Weighted clusters for the spin-1/2 ring-exchange model on the J₁–J₂ body-centred cubic lattice, J = (1, 0.8), K = 1

Spins 1/2 sit on the infinite J₁–J₂ body-centred cubic lattice. Its 3D cell has one site (A), and A(1,0,0) is A shifted by (1,0,0) cells. Each cell's seven bonds form two symmetry classes:
class 1, J₁ = 1: A–A(1,0,0), A–A(0,1,0), A–A(0,0,1), A–A(1,1,1) (first neighbours, making a connected net)
class 2, J₂ = 0.8: A–A(1,1,0), A–A(1,0,1), A–A(0,1,1) (second neighbours, making separate nets)
H = Σ J Sᵢ·Sⱼ + K Σ R counts each bond once, with K = 1 and ħ = 1. Each cell has a term R on the rings A–A(0,0,1)–A(0,1,1)–A(0,1,0), A–A(0,0,1)–A(1,0,1)–A(1,0,0), A–A(0,0,1)–A(1,1,2)–A(1,1,1), A–A(0,1,0)–A(1,1,0)–A(1,0,0), A–A(0,1,0)–A(1,2,1)–A(1,1,1) and A–A(1,0,0)–A(2,1,1)–A(1,1,1). It is the cyclic permutation of the four spins plus its inverse. Bound the ground-state energy per site, e.

Bounds are rounded outwards (lower ones down, upper ones up), and a tiny safety margin can shift even round values. Gaps and percentages come from the printed numbers.

Let c₁, c₂ be the means of ⟨S·S⟩ over each class and r that of ⟨R⟩ over the rings. Then e = 4c₁ + 2.4 c₂ + 6r. One bond has S·S = −3/4, 1/4 at total spin 0, 1, with levels −0.75, 0.25 in class 1; −0.6, 0.2 in class 2. R lies between −2 and 2. Term by term, e ≥ −4 × 0.75 − 3 × 0.6 − 6 × 2 = −16.8000.

Any state bounds e from above. These repeat a unit along the given cell vectors, perhaps with commuting or disjoint gates on top, so that interval arithmetic can evaluate them on the infinite lattice.
optimized unit | repeated by | e ≤
four unentangled spins | (1,2,1) (1,0,1) (1,0,−1) | −1.2 + 10⁻⁶
one 16-site cluster | (2,2,0) (2,0,2) (0,2,2) | −2.0255
one 16-site cluster joined by four 4-site gates | (2,2,0) (2,0,2) (0,2,2) | −2.3720

For Anderson's cluster bound, spread one cell's total couplings, 4 for c₁, 2.4 for c₂ and 6 for r, over the matching terms in a cluster, to make an operator W. Averaged over its symmetry copies, ⟨W⟩ = e in the ground state, so e ≥ λ for its lowest eigenvalue λ. The weights can be tuned, and other terms added with weights that cancel over equivalent places, since neither changes that average. These are six of 46 clusters tried with tuned weights, each the best trade-off of bound and simplicity in its size range, except V, picked as a weaker contrast:
I, a triangle with two of its 25 neighbours: A, A(1,0,0), A(0,0,−1), A(1,1,0), A(0,−1,−1)
II, a triangle with five of its 25 neighbours: A, A(1,0,0), A(0,0,−1), A(1,0,−1), A(1,1,0), A(0,−1,−1), A(0,−1,0), A(1,1,1)
III, A with ten of its 14 neighbours: A, A(−1,0,0), A(0,1,0), A(0,0,1), A(−1,−1,−1), A(−1,−1,0), A(−1,0,−1), A(0,1,1), A(0,−1,0), A(0,0,−1), A(1,1,1)
IV, a triangle with ten of its 25 neighbours: A, A(1,0,0), A(0,0,−1), A(1,1,0), A(0,−1,−1), A(1,0,1), A(−1,0,−1), A(−1,0,0), A(0,0,1), A(0,1,0), A(0,−1,0), A(1,1,1), A(−1,−1,−1)
V, a class-2 square with nine of its 34 neighbours: A, A(1,1,0), A(1,0,−1), A(0,−1,−1), A(0,0,−1), A(0,1,0), A(1,1,−1), A(−1,−1,−1), A(0,−1,−2), A(−1,0,−1), A(0,1,−1), A(0,0,−2), A(−1,−1,−2)
VI, a triangle with 13 of its 25 neighbours: A, A(1,0,0), A(0,0,−1), A(1,0,−1), A(1,1,0), A(0,−1,−1), A(1,0,1), A(−1,0,−1), A(−1,0,0), A(0,0,1), A(0,1,0), A(0,−1,0), A(1,1,1), A(−1,−1,−1), A(−1,−1,0), A(0,1,1)

The table has certified lower bounds on e, with the number of free weights in brackets. The gap is from a row's best bound to the best trial state's energy, relative to 3.8720, that state's depth below the infinite-temperature energy 1.5.
cluster | sites | bonds by class | equal weights | tuned weights | added pair terms | added four-site terms | gap | seconds
I | 5 | 6+3 | −13.2004 | −12.9601 (2) | none free | none free | 273% | <0.1
II | 8 | 12+7 | −9.8655 | −9.4881 (12) | −9.4119 (16) | −8.6871 (87) | 163% | 0.3
III | 11 | 19+12 | −8.0244 | −7.1704 (9) | −7.0360 (13) | −5.8757 (121) | 90% | 5
IV | 13 | 24+16 | −7.1112 | −6.3940 (17) | −6.2839 (27) | not run | 101% | 2
V | 13 | 24+16 | −7.3449 | −6.5807 (4) | −6.4178 (6) | −5.5214 (67) | 81% | 6
VI | 16 | 34+20 | −6.2096 | −5.4888 (27) | −5.4391 (46) | not run | 79% | 34
On VI, tuned weights close 19% of the gap from −6.2096 and added pair terms 1.3%.

Number the sites of V from 1 to 13. Each row's terms share its weight evenly.
for | terms | equal weight | mean in a ground state of that W | tuned weight
c₁ | 1–5, 2–5, 3–5, 4–5, 5–10, 5–11, 5–12, 5–13 | 4/3 | −0.065 | 8.7
c₁ | 1–6, 1–8, 2–6, 2–7, 3–7, 3–9, 4–8, 4–9, 6–10, 6–11, 7–11, 7–12, 8–10, 8–13, 9–12, 9–13 | 8/3 | −0.176 | −4.7
c₂ | 1–2, 1–4, 2–3, 3–4, 10–11, 10–13, 11–12, 12–13 | 1.2 | −0.150 | 0.8
c₂ | 1–10, 2–11, 3–12, 4–13 | 0.6 | −0.001 | −0.4
c₂ | 5–6, 5–7, 5–8, 5–9 | 0.6 | −0.108 | 2
r | 5–1–6–11, 5–11–7–3, 8–10–5–4, 9–4–5–12, 10–5–2–6, 12–5–2–7, 13–8–1–5, 13–9–3–5 | 4 | −1.042 | 4.9
r | 8–10–6–1, 9–12–7–3, 11–6–2–7, 13–8–4–9 | 2 | −1.187 | 1.1
Equal weights let r be −1.187 on 8–10–6–1 but −1.042 on the equivalent 5–1–6–11. Tuning gives these two terms the weights 0.28 and 0.61, and both means become −0.986 in a mixture of the tuned W's lowest states. For total Sᶻ = 1/2, 3/2, 5/2, 7/2, 9/2, W's lowest levels are −6.5825, −6.5825, −5.9494, −5.2894, −4.4153, and no other sector goes below the least of them. With these rounded weights, interval Cholesky factorization proves W ≥ −6.5826, so e ≥ −6.5826. The table's −6.5807 comes from a separate certificate, with the weights tuned to seven decimals.

That optimum still tells apart operators that the lattice makes equivalent. Added terms equalize the set below.
added terms | mean beforehand | weight
S·S on 1–3, 2–4, 10–12, 11–13 | 0.055 | 1.5
S·S on 1–11, 1–13, 2–10, 2–12, 3–11, 3–13, 4–10, 4–12 | −0.067 | −2.3
S·S on 6–7, 6–8, 7–9, 8–9 | 0.052 | 0.8
The seven earlier weights are now 7, −3, 0.9, −1.7, 3.2, 5.4, 0.6. With this rounding, W ≥ −6.4189, so e ≥ −6.4189, a gain of 0.1637. The table's −6.4178 comes from a separate certificate, with the weights tuned to seven decimals.

The best lower bound is the table's entry for VI with added pair terms, whose certificate isn't printed. So −5.4391 ≤ e ≤ −2.3720, which is 1.1720 to 4.2391 below the unentangled state's −1.2.
uncertified mean | optimum of cluster VI | best trial state | difference × coefficient in e
c₁ | −0.1001 | −0.0432 | 0.2276
c₂ | −0.0600 | −0.0649 | −0.0118
r | −0.8158 | −0.3406 | 2.8512
The last column adds up to 3.0670, which differs from cluster VI's gap of 3.0671 owing to rounding.

Retuning cluster IV, without added terms, at other values of K gives these bounds, beside its uncertified means:
K | e ≥ | c₁ | c₂ | r
0.25 | −2.0926 | −0.11 | −0.11 | −0.92
0.5 | −3.5072 | −0.11 | −0.08 | −0.96
0.75 | −4.9474 | −0.11 | −0.07 | −0.96
1.25 | −7.8430 | −0.11 | −0.07 | −0.97
1.5 | −9.2933 | −0.11 | −0.07 | −0.97
2 | −12.1956 | −0.11 | −0.07 | −0.97
Used as a trial state at another K, the original ground state has energy e + (6r)(K − 1), which can't be below that row's bound. Since e ≤ −2.3720, K = 2 gives r ≥ (−12.1956 + 2.3720)/6 ≥ −1.638 and K = 0.25 gives r ≤ (−2.0926 + 2.3720)/(−4.5) ≤ −0.062.